Rydberg blockade on a 21-site patch of the square lattice, at detuning Δ = 1

21 atoms sit on a square grid of spacing 1 (dots are empty):
  .  1  2  3  .
  4  5  6  7  8
  9 10 11 12 13
 14 15 16 17 18
  . 19 20 21  .
A radius of 1.2 blockades 32 pairs. No such pair may be doubly excited. In units of half the Rabi frequency, H = −Σ σˣᵢ − Δk on the allowed configurations, where k counts excited atoms and Δ = 1. Bound the lowest energy E₀.

Bounds, including those on Hψ/ψ, ⟨k⟩ and the cliques' levels, are rounded outwards (lower ones down, upper ones up). Widths come from the printed bounds.

Keeping the blockade only inside the cliques {1}, {2,6}, {3,7}, {4,5}, {8}, {9,10}, {11,12}, {13,18}, {14}, {15,16}, {17,21}, {19,20} enlarges the space, which can only lower the energy. Each clique is then a superatom whose drive grows as √size, with lowest level −(1 + √(1 + 4×2))/2 = −2 and −(1 + √(1 + 4×1))/2 > −1.619, so E₀ ≥ −9×2 − 3×1.619 = −22.857.

Off-diagonal elements are ≤ 0, so E₀ ≥ min Hψ/ψ for any ψ > 0 (Barta). The N(k) configurations with k excitations leave at most F(k) atoms free to be excited. Take ψ = 1.09ᵏ. Then Hψ/ψ (last column) is lowest for an excited set that leaves the most free:
k | N | such a set | its free atoms | F | −k/1.09 − k − 1.09F ≥
0 | 1 | {} | {1…21} | 21 | −22.89
1 | 21 | {1} | {3,4,6…21} | 18 | −21.54
2 | 178 | {1,3} | {4,6,8…21} | 16 | −21.28
3 | 796 | {1,3,4} | {6,8,10…21} | 14 | −21.02
4 | 2067 | {1,3,4,6} | {8,10,12…21} | 12 | −20.75
5 | 3252 | {1,3,4,6,8} | {10,12,14…21} | 10 | −20.49
6 | 3172 | {1,3,4,6,10,14} | {8,12,13,16…21} | 9 | −21.32
7 | 1972 | {1,3,4,6,8,10,14} | {12,16…21} | 7 | −21.06
8 | 838 | {1,3,4,6,8,10,12,14} | {16,18,19,20,21} | 5 | −20.79
9 | 274 | {1,3,4,6,8,10,12,14,18} | {16,19,20,21} | 4 | −21.62
10 | 70 | {1,3,4,6,8,10,12,14,16,18} | {19,21} | 2 | −21.36
11 | 12 | {1,3,4,6,8,10,12,14,16,18,19} | {21} | 1 | −22.19
12 | 1 | {1,3,4,6,8,10,12,14,16,18,19,21} | {} | 0 | −23.01
So this ψ gives E₀ ≥ −23.01. From above, ψ = 2.2ᵏ weights the rows by N×4.84ᵏ, mostly k = 6 (2.2%), k = 7 (6.5%), k = 8 (13.3%), k = 9 (21.1%), k = 10 (26.1%), k = 11 (21.6%) and k = 12 (8.7%). The unrounded weights give ⟨k⟩ ≥ 9.606, so E₀ ≤ −(1 + 2/2.2)⟨k⟩ ≤ −18.33.

Now let ψ be any function of k. Barta gives E₀ ≥ −21.14 if every ratio r(k) = ψ(k+1)/ψ(k) has F(k)r(k) ≤ 21.14 − k − k/r(k−1). Rounding each down:
  r(0) = 21.14/21 → 1.0066
  r(1) = (21.14 − 1 − 1/1.0066)/18 → 1.0636
  r(2) = (21.14 − 2 − 2/1.0636)/16 → 1.0787
  r(3) = (21.14 − 3 − 3/1.0787)/14 → 1.097
  r(4) = (21.14 − 4 − 4/1.097)/12 → 1.1244
  r(5) = (21.14 − 5 − 5/1.1244)/10 → 1.1693
  r(6) = (21.14 − 6 − 6/1.1693)/9 → 1.112
  r(7) = (21.14 − 7 − 7/1.112)/7 → 1.1207
  r(8) = (21.14 − 8 − 8/1.1207)/5 → 1.2003
  r(9) = (21.14 − 9 − 9/1.2003)/4 → 1.1604
  r(10) = (21.14 − 10 − 10/1.1604)/2 → 1.2611
  r(11) = (21.14 − 11 − 11/1.2611)/1 → 1.4174
and finally 21.14 − 12 − 12/1.4174 ≈ 0.67 ≥ 0. This is a tridiagonal eigenproblem with squared off-diagonals (k+1)F(k) = 21, 36, 48, 56, 60, 60, 63, 56, 45, 40, 22, 12. Rayleigh's upper bound replaces F(k) by its mean (k+1)N(k+1)/N(k), giving 21, 2²×178/21 ≈ 33.9, 3²×796/178 ≈ 40.2, 4²×2067/796 ≈ 41.5, 5²×3252/2067 ≈ 39.3, 6²×3172/3252 ≈ 35.1, 7²×1972/3172 ≈ 30.5, 8²×838/1972 ≈ 27.2, 9²×274/838 ≈ 26.5, 10²×70/274 ≈ 25.5, 11²×12/70 ≈ 20.7, 12²×1/12 ≈ 12.0.

Or each excited atom brings its own factor:
atoms | neighbours | factor | true occupation ≈
1, 3, 4, 8, 14, 18, 19, 21 | 1: {2,5} | 1.26 | 0.72
2, 9, 13, 20 | 2: {1,3,6} | 0.72 | 0.002
5, 7, 15, 17 | 5: {1,4,6,10} | 0.72 | 0.0003
6, 10, 12, 16 | 6: {2,5,7,11} | 1.26 | 0.72
11 | 11: {6,10,12,16} | 0.72 | 0.0003
Of the 12,654 configurations, none is worse than the first of these three:
  none excited, all free: −12×1.26 − 9×0.72 ≥ −21.600
  {1,3,4,6,8,10,12,14,16,18,19,21} excited, none free: −12 − 12/1.26 ≥ −21.524
  {2,5,7,9,11,13,15,17,20} excited, none free: −9 − 9/0.72 ≥ −21.500
So E₀ ≥ −21.600, against −23.01 with one factor.

Barta's and Rayleigh's bounds, each optimized separately, with parameters counted after symmetry and widths relative to the 7.4463 that driving provably gains below −12:
  ψ(k), from the two tridiagonal eigenvalues (12 parameters): [−21.1368, −18.3744], 37%
  a factor per excited atom (5 parameters): [−21.5445, −19.4448], 28%
  × a function of k (16 parameters, 0.1 s): [−20.3675, −19.4451], 12%
  × a factor per free atom (21 parameters, 0.6 s): [−19.5033, −19.4462], 0.77%
  × pair factors at distance 2 in the blockade graph (30 parameters, 0.6 s): [−19.4638, −19.4463], 0.24%
  eigenvector (all 12,654 configurations): [−19.4464, −19.4463]

Elsewhere ψ(k) gives [−4.59, −4.36] at Δ = −4, [−14.49, −11.62] at Δ = 0, [−29.80, −28.53] at Δ = 2 and [−240.60, −240.59] at Δ = 20. For large Δ the ends approach −12Δ − 12/Δ and −12Δ − 12.0/Δ.